Consistent marginals for the spin-(½, 3/2) XXZ two-leg ladder

Each cell n ∈ ℤ has spins aₙ and bₙ of lengths ½ and 3/2 (ħ = 1), and

H = Σₙ [aˣₙaˣₙ₊₁ + aʸₙaʸₙ₊₁ + bˣₙbˣₙ₊₁ + bʸₙbʸₙ₊₁ + 0.25 (aᶻₙaᶻₙ₊₁ + bᶻₙbᶻₙ₊₁ + aᶻₙbᶻₙ) + aˣₙbˣₙ + aʸₙbʸₙ].

Bound the ground-state energy per cell, e, by requiring a cluster's density matrix to look translation invariant.

Gaps and percentages come from the printed, rounded numbers, unless stated otherwise.

On the consecutive sites b₁, a₂, b₂, a₃, b₃ (written b₁…b₃), sharing each term equally among its copies gives

K = aˣ₂aˣ₃ + aʸ₂aʸ₃ + (1/2) (bˣ₁bˣ₂ + bʸ₁bʸ₂ + bˣ₂bˣ₃ + bʸ₂bʸ₃ + aˣ₂bˣ₂ + aʸ₂bʸ₂ + aˣ₃bˣ₃ + aʸ₃bʸ₃) + (1/4) aᶻ₂aᶻ₃ + (1/8) (bᶻ₁bᶻ₂ + bᶻ₂bᶻ₃ + aᶻ₂bᶻ₂ + aᶻ₃bᶻ₃),

whose translates add up to H. The lowest sectors of K begin at −3.76382 for total Sᶻ = ±½ (46 states), −3.514 for ±3/2 (38) and −2.943 for ±5/2 (25). So e ≥ −3.7639 (bounds are verified and rounded outwards). Averaged over translations, the true state has the same reduced density matrix (marginal) on b₁a₂b₂ and b₂a₃b₃, and minimizing ⟨K⟩ under that condition raises the bound to −3.7270. To see what matters, each row below requires one more operator to have the same mean on all its copies in the cluster. Each was picked for its gain and simplicity, from up to 13 tried at that step.

operator | copies' means in the previous optimal density matrix | e ≥ | part of the full gain so far | lost if only this row is dropped (from unrounded values)
aˣₙbˣₙ + aʸₙbʸₙ | −0.768, −0.820 | −3.7532 | 29% | 14%
(bᶻₙ)² | 0.65, 0.78, 0.67 | −3.7426 | 58% | 50%
bᶻₙaᶻₙ₊₁ | −0.025, 0.005 | −3.7401 | 64% | 34%
bˣₙaˣₙ₊₁ + bʸₙaʸₙ₊₁ | 0.710, 0.729 | −3.7354 | 77% | 13%
bᶻₙbᶻₙ₊₁ | −0.339, −0.287 | −3.7334 | 83% | 14%
bˣₙbˣₙ₊₁ + bʸₙbʸₙ₊₁ | −2.483, −2.503 | −3.7285 | 96% | 13%
{bₙ·bₙ₊₁, bₙ₊₁·aₙ₊₁} (anticommutator) | 4.48, 4.37 | −3.7282 | 97% | 0.7%

The multipliers of these conditions add terms that cancel between translates. Rounded, they give the certificate

K′ = aˣ₂aˣ₃ + aʸ₂aʸ₃ + 0.925 (bˣ₁bˣ₂ + bʸ₁bʸ₂) + 0.075 (bˣ₂bˣ₃ + bʸ₂bʸ₃) + 0.25 aᶻ₂aᶻ₃ − 0.34 bᶻ₁bᶻ₂ + 0.59 bᶻ₂bᶻ₃ + 0.795 (aˣ₂bˣ₂ + aʸ₂bʸ₂) + 0.205 (aˣ₃bˣ₃ + aʸ₃bʸ₃) + 0.125 aᶻ₂bᶻ₂ + 0.125 aᶻ₃bᶻ₃ − 0.315 (bᶻ₁)² + 0.205 (bᶻ₂)² + 0.11 (bᶻ₃)² − 0.78 bᶻ₁aᶻ₂ + 0.78 bᶻ₂aᶻ₃ − 0.465 (bˣ₁aˣ₂ + bʸ₁aʸ₂) + 0.465 (bˣ₂aˣ₃ + bʸ₂aʸ₃) + 0.005 {b₁·b₂, b₂·a₂} − 0.005 {b₂·b₃, b₃·a₃}.

The lowest sectors of K′ begin at −3.72885 for total Sᶻ = ±½, −3.621 for ±3/2 and −3.483 for ±5/2. So e ≥ −3.7289. The last row's −3.7282 uses the multipliers before rounding, and the full −3.7270 uses all the conditions, in separate certificates.

Matrix-product states of bond dimension χ give e ≤ −3.485 (χ = 2), −3.537 (χ = 4), −3.548 (χ = 8) and −3.551 (χ = 16 to 32). The best product state found has −3.250, so the correlation energy is about 0.301. The table's three lower bounds impose no condition, equal means for the terms of H, and equal marginals. The gap from the third to −3.551 is given relative to the correlation energy.

best cluster tried of each length | states | no condition | terms of H | marginals | gap | time
a₁…b₂ | 64 | −4.051 | −4.051 | −4.051 | 166% | 0.05 s
b₁…b₃ | 256 | −3.7639 | −3.748 | −3.7270 | 58% | 0.2 s
a₁…b₃ | 512 | −3.758 | −3.719 | −3.705 | 51% | 0.6 s
a₁…a₄ | 1024 | −3.718 | −3.697 | −3.666 | 38% | 4 s

Hence −3.666 ≤ e ≤ −3.551. The lower bound comes from the marginals on a₁…a₄, by a separate certificate that is not printed. On a₁…a₄, operators outside H close 21% of the gap left at −3.697.

uncertified mean (a selection) | optimum on 5 spins | on 7 | trial state
aˣₙaˣₙ₊₁ + aʸₙaʸₙ₊₁ | −0.339 | −0.284 | −0.274
bˣₙbˣₙ₊₁ + bʸₙbʸₙ₊₁ | −2.489 | −2.450 | −2.364
aᶻₙaᶻₙ₊₁ | −0.095 | −0.046 | −0.040
bᶻₙbᶻₙ₊₁ | −0.302 | −0.283 | −0.249
aˣₙbˣₙ + aʸₙbʸₙ | −0.778 | −0.822 | −0.816
aᶻₙbᶻₙ | −0.087 | −0.110 | −0.102
(bᶻₙ)² | 0.719 | 0.734 | 0.745
bᶻₙaᶻₙ₊₁ | −0.019 | −0.024 | −0.005

The optimum has entropy 1.05 bits on b₁…b₃ but 2.16 on b₁a₂b₂, a drop that no translation-invariant state can have. On a₁…a₄ the drop is 1.0 bits.

With coefficient g on O = aᶻₙaᶻₙ₊₁ + bᶻₙbᶻₙ₊₁ + aᶻₙbᶻₙ, equal marginals within a₁…b₃ and freshly optimized trial states with χ ≤ 16 give:

g | e ≥ | e ≤ | product state | gap | ⟨O⟩ at the optimum | in the trial state
0.125 | −3.650 | −3.504 | −3.250 | 57% | −0.425 | −0.357
0.25 | −3.705 | −3.551 | −3.250 | 51% | −0.445 | −0.391
0.375 | −3.761 | −3.602 | −3.250 | 45% | −0.465 | −0.430
0.5 | −3.821 | −3.659 | −3.250 | 40% | −0.487 | −0.478
0.75 | −3.960 | −3.794 | −3.250 | 31% | −0.685 | −0.623